Bounds on the width of the lowest band of a planar rotor in the potential −2 cos φ

A planar rotor has H = (n − g)² + V in units of its rotational constant, with V = −2 cos φ and n = −i d/dφ on functions of period 2π. A flux of g quanta threads its ring. Bound the width of the lowest band, Δ, which is the ground energy at g = ½ minus that at g = 0.

Bounds, including derived ones, are rounded outwards (lower ones down, upper ones up). Percentages and the relative width of Δ's interval come from the printed numbers.

Gauging g away makes ψ periodic at g = 0 and antiperiodic at g = ½. Let E₀ be the lowest periodic level, and E₊ and E₋ the lowest even and odd antiperiodic ones, so that Δ = min(E₊, E₋) − E₀. In z = cos φ, V = −2z. Each of these states has the sign of a known function G, so μₜ = ∫zᵗ Gψ dφ are moments of a positive measure (Handy and Bessis). Write (H − E)Gh = GR, with primes for d/dz. Then ∫GRψ = 0 for h = zᵗ is their recursion, and their Hankel minors are nonnegative.
For E₀, with G = 1 and μ₀ = 1:
  R = (z² − 1)h″ + zh′ + (−2z − E)h
  −2μₜ₊₁ + [t² − E]μₜ − t(t − 1)μₜ₋₂ = 0
  μ₁ = −0.5E
  μ₂ = −0.25E + 0.25E²
  μ₃ = −1 − 0.5E + 0.625E² − 0.125E³
  μ₂ − μ₁² = −0.25E ≥ 0
For E₊, with G = cos(φ/2) and μ₀ = 1:
  R = (z² − 1)h″ + (2z − 1)h′ + (−2z + 0.25 − E)h
  −2μₜ₊₁ + [0.25(2t + 1)² − E]μₜ − tμₜ₋₁ − t(t − 1)μₜ₋₂ = 0
  μ₁ = 0.125 − 0.5E
  μ₂ = (−23 − 40E + 16E²)/64
  μ₃ = (−1151 − 652E + 560E² − 64E³)/512
  μ₂ − μ₁² = −0.375 − 0.5E ≥ 0
For E₋, with G = sin(φ/2) and μ₀ = 1:
  R = (z² − 1)h″ + (2z + 1)h′ + (−2z + 0.25 − E)h
  −2μₜ₊₁ + [0.25(2t + 1)² − E]μₜ + tμₜ₋₁ − t(t − 1)μₜ₋₂ = 0
  μ₁ = 0.125 − 0.5E
  μ₂ = (41 − 40E + 16E²)/64
  μ₃ = (577 − 1420E + 560E² − 64E³)/512
  μ₂ − μ₁² = 0.625 − 0.5E ≥ 0

An h with R > 0 contradicts this, and so excludes E. For G = 1 and E = −1.0707,
  h = z⁵ + 100z⁴ + 800z³ + 3920z² + 9389z + 7347.5
  h′ = 5z⁴ + 400z³ + 2400z² + 7840z + 9389
  h″ = 20z³ + 1200z² + 4800z + 7840
  R = −2z⁶ − 173.9293z⁵ + 107.07z⁴ + 196.56z³ − 100.856z² − 53.1977z + 26.96825
R is positive for −1 < z < 1. As h > 0 too, the local energy E + R/h exceeds E, and E₀ > −1.0707 (Barta).
For G = 1 and E = −1.0695,
  h = −z⁵ − 100z⁴ − 800z³ − 3920z² − 9390z − 7327
  h′ = −5z⁴ − 400z³ − 2400z² − 7840z − 9390
  h″ = −20z³ − 1200z² − 4800z − 7840
  R = 2z⁶ + 173.9305z⁵ − 106.95z⁴ − 195.6z³ + 107.56z² + 21.395z + 3.7735
R is positive for −1 < z < 1, with minimum 1.1 at z ≈ 0.892. Here h < 0, so the local energy E + R/h is below E, and E₀ < −1.0695.
For G = cos(φ/2) and E = −1.0654,
  h = z⁵ + 200z⁴ + 2000z³ + 12700z² + 42360z + 51580
  h′ = 5z⁴ + 800z³ + 6000z² + 25400z + 42360
  h″ = 20z³ + 2400z² + 12000z + 25400
  R = −2z⁶ − 368.6846z⁵ + 258.08z⁴ + 410.8z³ − 214.42z² − 119.656z + 88.332
R is positive for −1 < z < 1, with minimum 31 at z ≈ 0.519. Also h > 0, so E₊ > −1.0654.
For G = cos(φ/2) and E = −1.0642,
  h = −z⁵ − 200z⁴ − 2000z³ − 12700z² − 42400z − 51580
  h′ = −5z⁴ − 800z³ − 6000z² − 25400z − 42400
  h″ = −20z³ − 2400z² − 12000z − 25400
  R = 2z⁶ + 368.6858z⁵ − 257.84z⁴ − 408.4z³ + 309.66z² + 37.92z + 13.564
R is positive for −1 < z < 1, with minimum 12 at z ≈ −0.0555. Here h < 0, so the local energy E + R/h is below E, and E₊ < −1.0642.
Together these prove 0.0041 < E₊ − E₀ < 0.0065. The table has the best bounds found as more moments are used, each with an exactly checked h. Diagonalization guides the search for E.

moments up to | E₀ | E₊ | E₋ | Δ | seconds
z⁴ | [−1.081, −1.060] | [−1.0680, −1.0627] | [0.564, 0.590] | ≤ 0.0183 | 0.08
z⁶ | [−1.070151, −1.070108] | [−1.0647998, −1.0647928] | [0.579479, 0.579520] | [0.0053082, 0.0053582] | 0.09
z⁸ | [−1.07012972, −1.07012969] | [−1.06479573, −1.06479572] | [0.57950203, 0.57950205] | [0.00533396, 0.00533400] | 0.1

The last interval for Δ has a width of 7.5×10⁻⁶ times its midpoint. At g = ½ the ground state is even about φ = 0 in this gauge, and the first excitation energy lies in [1.64429775, 1.64429778].

The same method gives Δ as the moment of inertia is scaled, with V and the unit of energy kept. The semiclassical estimate is 2ω exp(−S)/√(eπ), where ω is a well's harmonic quantum and S the action under the barrier at ω/2 above the minimum.

factor | Δ | ω | S | estimate | against the nearer bound
0.5 | [0.06164019, 0.06164020] | 2.828 | 3.193 | 0.0794 | 29% above
1 | [0.00533396, 0.00533400] | 2.000 | 5.375 | 0.00634 | 19% above
2 | [0.000170082, 0.000170180] | 1.414 | 8.526 | 1.92×10⁻⁴ | 13% above
3 | [0.0000122975, 0.0000123022] | 1.155 | 10.972 | 1.36×10⁻⁵ | 11% above